Temple and Schur bounds for Cr₄Fe as a square pyramid

Sites 1, 2, 3, 4 are Cr³⁺ (s = 3/2); site 5 is Fe³⁺ (s = 5/2). H = Σ J Sᵢ·Sⱼ over 8 bonds (model values, cm⁻¹):
J = 10 on 1–2, 1–4, 2–3, 3–4
J = −5 on 1–5
J = −4 on 2–5, 3–5, 4–5
Bound E(S), the lowest energy of total spin S, and find the ground state's spin.

Bounds are rounded outwards (lower ones down, upper ones up), and the squared elements w and the terms of Schur's sum are rounded up. Errors and differences come from the printed numbers.

With S(…) summing spins, H is H₀ = 10 S(1,3)·S(2,4) − 4 S(1,2,3,4)·S₅ plus V = −S₁·S₅. If S(1,3), S(2,4) and S(1,2,3,4) have spins a, b and c, H₀ has Kambe's levels ε = −5 a(a+1) − 5 b(b+1) + 7 c(c+1) − 2 S(S+1) + 17.5. Also −S₁·S₅ ≥ −(3/2)×(5/2) = −3.75.

By Weyl, a sector's nth level is at least its nth ε − 3.75; ρ is this bound for n = 2. Its first Kambe state has ⟨H⟩ = η ≥ E, where each bond of V adds J × projection factors × the dot product of the groups it joins. V's squared elements w to other states follow from 6j symbols, and only nonzero ones are listed. Temple gives E ≥ η − Σw/(ρ − η) if η < ρ. The Schur complement gives E ≥ L if L < ρ and Σ w/(ε − 3.75 − L) ≤ η − L.

S = 7/2, 40 multiplets: (a, b, c) = (3, 3, 1) at ε = −120, (3, 3, 2) at −92, (2, 3, 1) at −90, (3, 2, 1) at −90, …
  η = −120 − 1×(1/4)×(5/2) = −120.625, and ρ = −95.75.
  To (3, 3, 2) at −92: w = 405/64 < 6.329
  To (2, 3, 1) at −90: w = 25/16 = 1.5625
  To (2, 3, 2) at −62: w = 27/32 < 0.8438
  Temple: E ≥ −120.625 − 8.7353/24.875 ≥ −120.977.
  Schur: L = −120.949 works, as 6.329/25.199 + 1.5625/27.199 + 0.8438/55.199 ≤ 0.2512 + 0.0575 + 0.0153 = 0.324 ≤ 0.324.

S = 5/2, 43 multiplets: (a, b, c) = (3, 3, 0) at ε = −120, (3, 3, 1) at −106, (3, 3, 2) at −78, (2, 3, 1) at −76, …
  η = −120 + 0 = −120, and ρ = −109.75.
  To (3, 3, 1) at −106: w = 35/4 = 8.75
  To (2, 3, 1) at −76: w = 35/16 = 2.1875
  Temple: E ≥ −120 − 10.9375/10.25 ≥ −121.068.
  Schur: L = −120.843 works, as 8.75/11.093 + 2.1875/41.093 ≤ 0.7888 + 0.0533 = 0.8421 ≤ 0.843.

Diagonalization certifies −120.90446 ≤ E(7/2) ≤ −120.90445. Errors from that upper end, relative to η − E ≈ −120.625 + 120.90445 = 0.27945, with Schur and Ritz keeping the lowest Kambe states exactly:
  Weyl: ≥ −123.75 (1018%)
  Temple: ≥ −120.977 (26%)
  1 state: ≥ −120.949 (16%), ≤ −120.625 (100%)
  2 states: ≥ −120.9110 (2.3%), ≤ −120.845 (21%)
  4 states: ≥ −120.9058 (0.48%), ≤ −120.887 (6.2%)
  6 states: ≥ −120.90450 (0.018%), ≤ −120.90382 (0.23%)
  10 states: ≥ −120.90446 (<0.01%), ≤ −120.90437 (0.029%)
Second-order perturbation theory, −120.625 − 6.329/28 − 1.5625/30 − 0.8438/58 ≈ −120.918, is too low by 4.8% of η − E.

For other spins Weyl gives E(9/2) ≥ −113.75 from (3, 3, 2), E(3/2) ≥ −99.75 from (3, 3, 1), E(11/2) ≥ −93.75 from (3, 3, 3), and no less for the rest. So S = 7/2 is lowest, by between −120.843 + 120.90445 = 0.06145 and −120 + 120.90446 = 0.90446 cm⁻¹.